A waveguide of width 4 with two bulges

x | 0 | 4 | 8 | 10 | 16 | 22
ceiling | 4 | 7 | 5 | 3 | 6 | 4
floor | 0 | 0 | 0 | 0 | 0 | 0

Two hard walls run straight between these heights, and level beyond them. Bound the eigenvalues λₙ of −∇² below the continuum.

Bounds are rounded outwards (lower ones down, upper ones up), and all levels with the potential V are rounded down. Gaps and percentages come from the printed numbers.

The continuum's edge is π²/16 = 0.6168503. A cross-section of width w costs at least V = π²/w², so the lowest level of −f″ + Vf is a lower bound. Trial states f(x) times the local transverse ground state instead see W = V + (π²(a² + ab + b²)/3 + (a − b)²/4)/w², where a and b are the floor's and ceiling's slopes. So every level of −f″ + Wf is an upper bound (Born–Huang).

x | w | a, b | Ww²
0 to 4 | 4 to 7 | 0, 3/4 | 19π²/16 + 9/64 = 11.86
4 to 8 | 7 to 5 | 0, −1/2 | 13π²/12 + 1/16 = 10.75
8 to 10 | 5 to 3 | 0, −1 | 4π²/3 + 1/4 = 13.41
10 to 16 | 3 to 6 | 0, 1/2 | 13π²/12 + 1/16 = 10.75
16 to 22 | 6 to 4 | 0, −1/3 | 28π²/27 + 1/36 = 10.26

At the energy edge − κ², the solution that decays on the left starts with f′/f = κ. By Sturm, a level lies lower exactly if f has a node or ends with f′/f < −κ. In unit steps, integrate with each step's least V at κ = 0.55, and with its largest W at κ = 0.42. The integration carries unrounded values.

to x | w there | least V | f′/f | largest W | f′/f
1 | 19/4 | 0.437 | 0.437 | 0.741 | 0.502
2 | 11/2 | 0.326 | 0.313 | 0.526 | 0.393
3 | 25/4 | 0.253 | 0.189 | 0.392 | 0.246
4 | 7 | 0.201 | 0.060 | 0.304 | 0.081
5 | 13/2 | 0.201 | −0.054 | 0.255 | −0.108
6 | 6 | 0.234 | −0.145 | 0.299 | −0.289
7 | 11/2 | 0.274 | −0.218 | 0.356 | −0.536
8 | 5 | 0.326 | −0.263 | 0.430 | −1.183
9 | 4 | 0.395 | −0.248 | 0.838 | node
10 | 3 | 0.617 | 0.036 | 1.490 | –
11 | 7/2 | 0.806 | 0.446 | 1.195 | –
12 | 4 | 0.617 | 0.513 | 0.878 | –
13 | 9/2 | 0.487 | 0.456 | 0.672 | –
14 | 5 | 0.395 | 0.370 | 0.531 | –
15 | 11/2 | 0.326 | 0.279 | 0.430 | –
16 | 6 | 0.274 | 0.186 | 0.356 | –
17 | 17/3 | 0.274 | 0.122 | 0.320 | –
18 | 16/3 | 0.307 | 0.102 | 0.361 | –
19 | 5 | 0.347 | 0.122 | 0.411 | –
20 | 14/3 | 0.395 | 0.179 | 0.471 | –
21 | 13/3 | 0.453 | 0.266 | 0.547 | –
22 | 4 | 0.526 | 0.371 | 0.641 | –

The first ends above −0.55 with no node, so no level is below 0.3143. The second has a node, so λ₁ ≤ 0.4405. These and finer steps give these levels, where with V only the first is a bound:

step | levels with V | with W
1 | 0.3226, 0.3902, 0.5476, 0.5940 | 0.4310, 0.4675
1/4 | 0.3427, 0.4084, 0.5827, 0.61106 | 0.4001, 0.4432
1/32 | 0.3493, 0.4142, 0.5925, 0.61470 | 0.3923, 0.4368

Cutting off a lead 1.5 widths down with a Robin wall of coefficient κ leaves a tail that costs at least its threshold minus κ². So λₙ is at least the smaller of that and the cut region's n-th level, which finite elements bound by Lehmann–Goerisch. The same functions, with tails that decay at the rate κ, give upper bounds. Binding is the edge minus the upper bound.

n | κ | lower | upper | binding/edge | gap/binding
1 | 0.4884 | 0.378176 | 0.378177 | 38.7% | 0.00042%
2 | 0.4321 | 0.430037 | 0.430038 | 30.3% | 0.00054%
3 | 0.003053 | 0.6168372 | 0.6168409 | 0.0015% | 39%

Neumann cuts at x = 0 and 22 leave level 4 at or above 0.6294, so exactly three levels lie below the edge. Of the binding energies of the first two, in steps of 1/32, V gives 112% and 108%, and W gives 94% and 96%. The stepped V also has one spurious level.